Temple and Schur bounds for Ni₃ as a triangle

All 3 sites are Ni²⁺ (s = 1). H = Σ J Sᵢ·Sⱼ over 3 bonds (model values, cm⁻¹):
J = 12 on 1–2
J = 10 on 1–3
J = 9 on 2–3
Bound E(S), the lowest energy of total spin S, and find the ground state's spin.

Bounds are rounded outwards (lower ones down, upper ones up), and the squared elements w and the terms of Schur's sum are rounded up. Errors and differences come from the printed numbers.

With S(…) summing spins, H is H₀ = 12 S₁·S₂ + 9 S(1,2)·S₃ plus V = S₁·S₃. If S(1,2) has spin a, H₀ has Kambe's levels ε = 1.5 a(a+1) + 4.5 S(S+1) − 33. Also S₁·S₃ ≥ −1×(1 + 1) = −2.

By Weyl, a sector's nth level is at least its nth ε − 2; ρ is this bound for n = 2. Its first Kambe state has ⟨H⟩ = η ≥ E, where each bond of V adds J × projection factors × the dot product of the groups it joins. V's squared elements w to other states follow from 6j symbols, and only nonzero ones are listed. Temple gives E ≥ η − Σw/(ρ − η) if η < ρ. The Schur complement gives E ≥ L if L < ρ and Σ w/(ε − 2 − L) ≤ η − L.

S = 1, 3 multiplets: a = 0 at ε = −24, 1 at −21, 2 at −15.
  η = −24 + 0 = −24, and ρ = −23.
  To a = 1 at −21: w < 1.334
  Temple: E ≥ −24 − 1.334/1 ≥ −25.334.
  Schur: L = −24.759 works, as 1.334/1.759 ≤ 0.7584 ≤ 0.759.

S = 0, 1 multiplet: a = 1 at ε = −30.
  η = −30 + 1×(1/2)×(−2) = −31, which is E.

Diagonalization certifies −24.45876 ≤ E(1) ≤ −24.45875. Errors from that upper end, relative to η − E ≈ −24 + 24.45875 = 0.45875, with Schur and Ritz keeping the lowest Kambe states exactly:
  Weyl: ≥ −26 (336%)
  Temple: ≥ −25.334 (191%)
  1 state: ≥ −24.759 (65%), ≤ −24 (100%)
  2 states: ≥ −24.45924 (0.11%), ≤ −24.4517 (1.5%)
Second-order perturbation theory, −24 − 1.334/3 ≈ −24.445, is too high by 3.0% of η − E.

For other spins Weyl gives E(2) ≥ −5 from a = 1, E(3) ≥ 28 from a = 2. So S = 0 is lowest, by between −24.45876 + 31 = 6.54124 and −24.45875 + 31 = 6.54125 cm⁻¹.